Closed-walk bounds for the Γ-matrix Kitaev model on a bond-depleted checkerboard lattice, K = (3, 2, 2)

Spins 3/2, each with five anticommuting Hermitian matrices Γ that square to 1, sit on an infinite checkerboard lattice with 1/6 of its bonds removed. Its 2D cell has four sites (A1 to A4), and A2(0,1) is A2 shifted by (0,1) cells. Each cell's ten bonds form three symmetry classes:
class 1, K₁ = 3: A1–A2(0,1), A1–A3(1,0), A2–A4(1,0), A3–A4(0,1) (making squares)
class 2, K₂ = 2: A1–A2, A1–A3, A2–A4, A3–A4 (making squares)
class 3, K₃ = 2: A1–A4, A2–A3 (making dimers)
A site uses a different Γ for each of its bonds in H = Σ K ΓᵢΓⱼ. Bound the ground-state energy per site, e, without assuming a flux sector.

Bounds are rounded outwards (lower ones down, upper ones up). Gaps come from the printed bounds.

Kitaev's mapping turns H into free Majorana fermions with conserved bond signs uᵢⱼ = −uⱼᵢ = ±1. For the best signs, e = −⟨|ε|⟩/2, averaged over the eigenvalues ε of Mᵢⱼ = iKuᵢⱼ. Row sums show |ε| ≤ 12. The moments μₙ = ⟨εⁿ⟩ count closed walks, and odd loops cancel against their reverses. Let w₁, w₂, w₃, w₄ be the mean product of iu around these loops, from −1 (π flux) to 1:
w₁: A1–A2(0,1)–A4(1,1)–A3(1,0), one square a cell
w₂: A1–A3–A4(0,1)–A2(0,1), two squares a cell
w₃: A1–A2–A3–A4, two squares a cell
w₄: A1–A2–A4–A3, one square a cell
With ΣK² = 30 at A1,
  μ₂ = 30
  μ₄ = 1590 + 162w₁ + 144w₂ + 64w₃ + 32w₄
  μ₆ = 100116 + 20412w₁ + 20304w₂ + 9216w₃ + 4608w₄ + 10800v
where −1 ≤ v ≤ 1 averages the 20 further loops a cell that 6 steps can trace.

Cauchy–Schwarz gives e ≥ −√μ₂/2 ≥ −2.7387. An even polynomial that touches t = |ε| from above at 4 and 7 uses more:
  116816 + 13605t² − 158t⁴ + t⁶ − 74536t = (t − 4)²(t − 7)²(149 + 22t + t²) ≥ 0.
Averaging gives 74536⟨|ε|⟩ ≤ 373862 − 5184w₁ − 2448w₂ − 896w₃ − 448w₄ + 10800v, which is at most 393638, at w₁ = −1, w₂ = −1, w₃ = −1, w₄ = −1 and v = 1. So e ≥ −28117/10648 > −2.6406.

For a trial sector, take u = 1 along each bond as listed, but −1 on A1–A2(0,1), A2–A4(1,0), A1–A3, A1(0,1)–A2(0,2), A1(0,1)–A3(1,1) and A2(0,1)–A4(0,1), repeated by (1,1) and (1,−1). Then w₁ = −1, w₂ = −1, w₃ = −1 and w₄ = −1, and this sector has μ₄ = 1188 and μ₆ = 52920. Hölder's inequality gives e ≤ −√(μ₂³/μ₄)/2 ≤ −2.3836, and polynomials under |ε| of degree 8 and 60 give −2.5573 and −2.6008. An uncertified band sum is −2.6008.

Any even polynomial above |ε| on [0, 12] bounds e from below once every loop is given its worst flux. A linear program picks one of each degree, and Sturm's theorem checks it. The last two columns describe the uncertified optimum, and like the gap they use the loop relations.
degree | loop types | e ≥ | with loop relations | relative gap to −2.6008 | touches at t | w₁, w₂, w₃, w₄
2 | 0 | −2.7387 | −2.7387 | 5.3% | 5.5 | –
4 | 4 | −2.6941 | −2.6941 | 3.6% | 5.2, 12.0 | −1, −1, −1, −1
6 | 9 | −2.6390 | −2.6158 | 0.58% | 3.6, 6.9 | −1, −1, −1, −1
8 | 34 | −2.6390 | −2.6135 | 0.49% | 3.5, 6.8, 12.0 | −1, −1, −1, −1
10 | 170 | −2.6390 | −2.6073 | 0.25% | 3.2, 6.1, 7.5 | −0.99, −0.99, −0.99, −0.99
The 4920 loop relations at degree 10 are among the linear inequalities that follow when two loops' signs fix that of a third.

The best lower bound is the table's entry for degree 10 with loop relations, from a separate polynomial that isn't printed. So −2.6073 ≤ e ≤ −2.6008. At degree 10 with the loop relations, w₁ ≥ −0.9 would force e ≥ −2.6005, so over 95% of those squares have π flux; and w₂ ≥ −0.88 would force e ≥ −2.6000, so over 94% of those squares have π flux; and w₃ ≥ −0.26 would force e ≥ −2.6006, so over 63% of those squares have π flux. Only w₁, w₂ and w₃ were tested in this way.